First hole band in a continuum model of alternately twisted trilayer MoTe₂ at 3°

Take a moiré period of 6.7 nm and a mass of 0.6 mₑ, rounded so that a wave p = (h, j), in reciprocal vectors 60° apart, costs 74|p|² = 74(h² + hj + j²) meV. Summing over g = (1, 0), (−1, 1), (0, −1), and with illustrative couplings, one valley's holes see −10 Σ cos(g·r + 50°) in layer 1, −20 Σ cos(g·r − 50°) in layer 2 and −10 Σ cos(g·r + 50°) in layer 3. Tunnelling out of layer 2 multiplies by −18 Σ exp(iq·r), over q = (−1/3, −1/3), (2/3, −1/3), (−1/3, 2/3). Bloch vector k has p = k + G + K in layers 1 and 3 and k + G − K in layer 2, with K = (1/3, 1/3). G is any reciprocal vector. With bands E₁(k) ≤ E₂(k) ≤ …, bound the first one's width W and the gap Δ = min E₂ − max E₁, and test whether the band is topological.

Bounds not marked as approximate are rounded outwards (lower ones down, upper ones up), scaled squared distances up and margins down. Percentages and bounds on W and Δ come from the printed numbers.

The potential is at least −38.6 and the tunnelling at most 76.4 in norm, so H ≥ 74|p|² − 115. Using that on the waves beyond a cutoff, in the Schur complement, gives a lower matrix to set against Ritz's. At Γ and ±K, combine each wave with its turns by 120°, which takes (1, 0) to (−1, 1), and by 240°, weighted by 1, ωᵐ and ω²ᵐ, with ω = exp(2πi/3). H conserves this rotation index m, and the waves with |p|² ≤ 1/3 give these small matrices:

k | m | layer: diagonal entry | size of coupling | lowest level ≤ | with more waves
Γ | 0 | 1: 74/3 − 10 cos 50° ≈ 18.24; 2: 74/3 − 20 cos 50° ≈ 11.81; 3: 74/3 − 10 cos 50° ≈ 18.24 | 36, 36 | −35.98 | [−46.52, −46.51]
Γ | 1 | 1: 74/3 − 10 cos 170° ≈ 34.515; 2: 74/3 − 20 cos 170° ≈ 44.363; 3: 74/3 − 10 cos 170° ≈ 34.515 | 18, 18 | 13.52 | [−4.77, −4.76]
Γ | 2 | 1: 74/3 − 10 cos 290° ≈ 21.25; 2: 74/3 − 20 cos 290° ≈ 17.83; 3: 74/3 − 10 cos 290° ≈ 21.25 | 18, 18 | −5.97 | [−12.07, −12.06]
K | 0 | 1: 74/3 − 10 cos 50° ≈ 18.24; 2: 0; 3: 74/3 − 10 cos 50° ≈ 18.24 | 18√3, 18√3 | −35.90 | [−50.65, −50.64]
K | 1 | 1: 74/3 − 10 cos 290° ≈ 21.25; 3: 74/3 − 10 cos 290° ≈ 21.25 | 0 | 21.25 | [0.02, 0.03]
K | 2 | 1: 74/3 − 10 cos 170° ≈ 34.515; 3: 74/3 − 10 cos 170° ≈ 34.515 | 0 | 34.52 | [3.27, 3.28]
−K | 0 | 1: 0; 2: 74/3 − 20 cos 50° ≈ 11.81; 3: 0 | 18√3, 18√3 | −38.57 | [−50.48, −50.47]
−K | 1 | 2: 74/3 − 20 cos 290° ≈ 17.83 | – | 17.83 | [−2.98, −2.97]
−K | 2 | 2: 74/3 − 20 cos 170° ≈ 44.363 | – | 44.37 | [5.92, 5.93]

In the whole zone |k| ≤ 1/√3, and one lower matrix serves for all levels below 2 if the omitted waves lie higher:

waves | omitted waves at least | upper − lower for E₁ and E₂ at the corners
36 | 74(√(13/3) − 1/√3)² − 115 ≈ 52 | up to about 5.2
63 | 74(√(19/3) − 1/√3)² − 115 ≈ 163 | up to about 0.12
108 | 74(√(31/3) − 1/√3)² − 115 ≈ 400 | up to about 0.00046

The rotations and a mirror with complex conjugation leave 1/6 of the zone, a triangle with corners Γ = (0, 0), K′ = (2/3, −1/3) and K = (1/3, 1/3) (K′ is equivalent to −K). Cut it into cells, and let μ ≤ E₁ be the lower matrix's least eigenvalue. For any point c, μ − 74|k − c|² is concave in k, so its least value at the corners bounds the whole cell. With rounded entries, four triangles give E₁ ≥ −54.51:

corners | μ there | c | 74 × squared distance to c | least difference
Γ, (1/3, −1/6), (1/6, 1/6) | −46.52, −48.91, −48.98 | (0.23, 0) | 3.92, 1.58, 1.58 | −50.56
(1/6, 1/6), (1/3, −1/6), K | −48.98, −48.91, −50.65 | (0.33, 0.11) | 1.53, 5.60, 3.75 | −54.51
(1/3, −1/6), (1/2, 0), K | −48.91, −50.16, −50.65 | (0.33, 0.11) | 5.60, 1.66, 3.75 | −54.51
(1/3, −1/6), K′, (1/2, 0) | −48.91, −50.48, −50.16 | (0.54, −0.18) | 2.97, 1.49, 1.99 | −52.15

From above, freeze each cell's lowest state at its centre. Its energy is convex in k, so the corners prove E₁ ≤ −43.26:

corners | frozen state's energy there
Γ, (1/3, −1/6), (1/6, 1/6) | −43.71, −46.36, −46.41
(1/6, 1/6), (1/3, −1/6), K | −48.30, −43.26, −46.77
(1/3, −1/6), (1/2, 0), K | −44.07, −49.63, −45.99
(1/3, −1/6), K′, (1/2, 0) | −47.36, −48.73, −48.06

E₂ is bounded from below like E₁, after adding to the lower matrix a large multiple of the projector on the centre's lowest state, which has rank one. Conversely, E₁ ≤ −50.64967 at K, E₁ ≥ −46.51488 at Γ and E₂ ≤ −12.06377 at Γ, so Δ ≤ 34.45111 and W ≥ 4.13479. The slack is the distance to that, as a share of it. Now bisect the worst cell repeatedly, each half keeping its parent's bound if that is better. Here the corner values and distances aren't rounded.

triangles, at most | min E₁ ≥ | max E₁ ≤ | min E₂ ≥ | W ≤ | slack | time
4 | −54.45 | −43.26 | −13.12 | 11.19 | 171% | 0.2 s
16 | −50.93 | −46.39 | −12.07 | 4.54 | 9.8% | 1.0 s
64 | −50.64975 | −46.51487 | −12.06546 | 4.13488 | 0.0022% | 2.7 s

So 4.13479 ≤ W ≤ 4.13488 and 34.44941 ≤ Δ ≤ 34.45111 meV. The band is isolated, with Δ/W ≥ 8.3, and has m = 0, 0 and 0 at Γ, K and −K. Up to sign, their sum is the Chern number modulo 3, so that is a multiple of 3, perhaps zero.

As the tunnelling varies from its 18 meV, these are the lowest state's m and the least margin by which it lies below the next:

tunnelling | Γ | K | −K
2 | 0, by 9.4 | 0, by 25 | 0, by 2.1
5 | 0, by 14 | 0, by 30 | 0, by 9.3
12 | 0, by 25 | 0, by 42 | 0, by 29
30 | 0, by 49 | 0, by 62 | 0, by 60